Bounds on ground-state correlations in the spinless t–V model on a chain with triangles, pentagons and five sites per cell at n = 1/2

Spinless fermions move on an infinite one-dimensional lattice with sites A, B, C, D and E in each cell. Each cell's bonds, with the far end's cell offset in brackets, are of four types:
  α: A–C, A–D
  β: B–E, B–E(1)
  γ: C–D
  δ: D–E, C–E(1)
Coordination numbers are 2 for A and B, 3 for C and D, and 4 for E.

  H = Σ_bonds [−t T_ij + V q_i q_j],

with T_ij = c†_i c_j + h.c. and q_i = n_i − ½. Here t = 1 and V = 2. There are n = 1/2 fermions per site, or 5/2 per cell, and e is the ground-state energy per site. What can be proved about ⟨q(C0) q(D0)⟩ and ⟨T(C0,D0)⟩ and about other local means, in any ground state averaged over the translations and point symmetries of H? Sites are named by position, so B1 is site B of cell 1.

Bounds and proved ranges are rounded outwards (lower ends down, upper ends up). Percentages and ratios come from the printed numbers.

The state's expectation values (moments) have the given density, and obey four more kinds of constraint. Minimizing and maximizing a mean over all symmetric moments that do so is a semidefinite program, whose dual certifies the range.

Positivity: ⟨O†O⟩ ≥ 0 for every O on one bond, and for all linear combinations of the following. Operators are taken from windows: those of radius 0 to 5, counted in bonds, around the site A0 hold 1, 3, 5, 10, 16 and 20 sites. The largest supplies c_i. That of radius 3 supplies n_i; c†_i c_j; c_i c_j; q_i c_j. Here a pair i, j is a bond. Adjoints are included. Positivity is also imposed for all O on the sites A0 B0 C0 D0 E0 E1. These involve 552 moments and give e ≥ −0.9476.

Energy: a ground state lies below every trial state. Uncorrelated sites, filled at random, have energy 0. A Hartree–Fock state with about equal densities on equivalent sites gives e ≤ −0.8961. Matrix-product states of bond dimension 16, 40 and 100 give e ≤ −0.9211, −0.9221 and −0.9222. So the moments' energy is held below −0.9222.

Stationarity: ⟨[H, O]⟩ = 0 for every number-conserving O. A search among O of low degree gave 28 independent equations with no new moments, raising the bound to −0.9455. Examples follow.
O = c†_i c_j − h.c., with i = C0, j = A0, gives after merging equivalent terms
  −2⟨q(A0)⟩ + 2⟨q(C0)⟩ − ⟨T(A0,C0)⟩ + ⟨T(C0,D0)⟩ − ⟨T(A0,E1)⟩ + 2⟨q(E1) T(A0,C0)⟩ = 0.
From the best trial state's unrounded means these terms are about 0.31, −0.02, −0.63, 0.34, 0.03 and −0.03, which cancel to two decimals. Without stationarity, the moments found at the lowest and highest ⟨q(C0) q(D0)⟩ make it 0.34 and −0.15.
O = c†_i c_j − h.c., with i = E1, j = D1, gives after merging equivalent terms
  −2⟨q(C1)⟩ + 2⟨q(E1)⟩ + ⟨T(A1,E1)⟩ − ⟨T(B1,D1)⟩ + ⟨T(C1,E1)⟩ − ⟨T(B0,D1)⟩ − ⟨T(C0,D1)⟩ − 2⟨q(A1) T(D1,E1)⟩ + 2⟨q(B1) T(D1,E1)⟩ − 2⟨q(C1) T(D1,E1)⟩ + 2⟨q(B0) T(D1,E1)⟩ + 2⟨q(C0) T(D1,E1)⟩ = 0.
From the best trial state's unrounded means these terms are about 0.02258, −0.07344, −0.02844, 0.01900, −0.16043, 0.02086, −0.16188, 0.11562, 0.19954, −0.06058, 0.19908 and −0.09188, with sum 0.00003. Without stationarity, the moments found at the lowest and highest ⟨q(C0) q(D0)⟩ make it 0.01 and −0.05.
O = c†_i c_j − h.c., with i = E1, j = B1, gives after merging equivalent terms
  −2⟨q(B1)⟩ + 2⟨q(E1)⟩ − ⟨T(B1,D1)⟩ + ⟨T(E1,E2)⟩ − ⟨T(B0,B1)⟩ − ⟨T(C0,B1)⟩ + 2⟨q(D1) T(B1,E1)⟩ − 2⟨q(E1) T(B1,E2)⟩ + 2⟨q(B0) T(B1,E1)⟩ + 2⟨q(C0) T(B1,E1)⟩ = 0.
From the best trial state's unrounded means these terms are about −0.43156, −0.07344, 0.01900, −0.04432, 0.22820, 0.02086, −0.00414, −0.03034, 0.32206 and −0.00636, with sum −0.00004. Without stationarity, the moments found at the lowest and highest ⟨q(C0) q(D0)⟩ make it 0.04 and −0.004.

Stability: the state is a ground state of H − μN for some chemical potential μ, so ⟨O†[H − μN, O]⟩ ≥ 0. This is imposed for linear combinations of one-site operators from the window of radius 3. Since μ is unknown, they have to conserve N. For Hermitian O it is the sum rule ⟨[O, [H, O]]⟩ ≥ 0:
  O = q(C0) gives ⟨T(A0,C0)⟩ + ⟨T(C0,D0)⟩ + ⟨T(C0,E1)⟩ ≥ 0.

The table has the proved ranges as constraints are added, and then as some are weakened again.
constraints | ⟨q(C0) q(D0)⟩ | ⟨T(C0,D0)⟩ | seconds
single bonds and energy | −0.250 to 0.250 | −1.000 to 1.000 | <0.1
positivity and energy | −0.129 to 0.099 | 0.019 to 0.638 | 2
+ stationarity | −0.097 to 0.054 | 0.115 to 0.588 | 2
+ stability | −0.097 to 0.054 | 0.115 to 0.588 | 2
all four, with the mean-field ceiling −0.8961 | −0.128 to 0.077 | 0.036 to 0.685 | 2
no energy ceiling | −0.250 to 0.250 | −0.386 to 0.978 | 2
no energy ceiling and no stability | −0.250 to 0.250 | −0.977 to 0.978 | 2
For ⟨q(C0) q(D0)⟩, stationarity narrows the range by 34%. With no ceiling it is 3.3 times as wide. For ⟨T(C0,D0)⟩, stationarity narrows the range by 24%. With no ceiling it is 2.9 times as wide, and there stability cuts 30% of the range.

With all constraints, the proved ranges are these, beside uncertified values.
mean | bonds apart | proved range | best trial state | mean field
⟨q(B0)⟩ | 0 | −0.084 to 0.319 | 0.216 | 0.255
⟨q(E0)⟩ | 0 | −0.127 to 0.115 | −0.037 | −0.071
⟨q(C0)⟩ | 0 | −0.116 to 0.096 | −0.011 | −0.005
⟨q(A0)⟩ | 0 | −0.220 to 0.112 | −0.156 | −0.174
⟨T(C0,D0)⟩ | 1 | 0.115 to 0.588 | 0.341 | 0.362
⟨T(A0,C0)⟩ | 1 | 0.466 to 0.656 | 0.629 | 0.634
⟨T(B0,E0)⟩ | 1 | 0.306 to 0.552 | 0.465 | 0.491
⟨T(D0,E0)⟩ | 1 | 0.256 to 0.506 | 0.432 | 0.447
⟨T(E0,E1)⟩ | 2 | −0.159 to 0.095 | −0.044 | −0.047
⟨T(B0,C0)⟩ | 2 | −0.164 to 0.120 | −0.019 | −0.028
⟨q(C0) q(D0)⟩ | 1 | −0.097 to 0.054 | −0.025 | −0.033
⟨q(B0) q(E0)⟩ | 1 | −0.182 to −0.064 | −0.097 | −0.078
⟨q(A0) q(C0)⟩ | 1 | −0.151 to −0.070 | −0.108 | −0.100
⟨q(D0) q(E0)⟩ | 1 | −0.138 to −0.059 | −0.087 | −0.050
⟨q(B0) q(D1)⟩ | 2 | −0.056 to 0.148 | 0.022 | −0.001
⟨q(C0) q(D1)⟩ | 2 | −0.096 to 0.141 | 0.019 | −0.009

The ranges exclude the mean-field value of ⟨q(D0) q(E0)⟩. The energy itself is known to 2.5% of the 0.9222 gained over the uncorrelated sites: −0.9455 ≤ e ≤ −0.9222.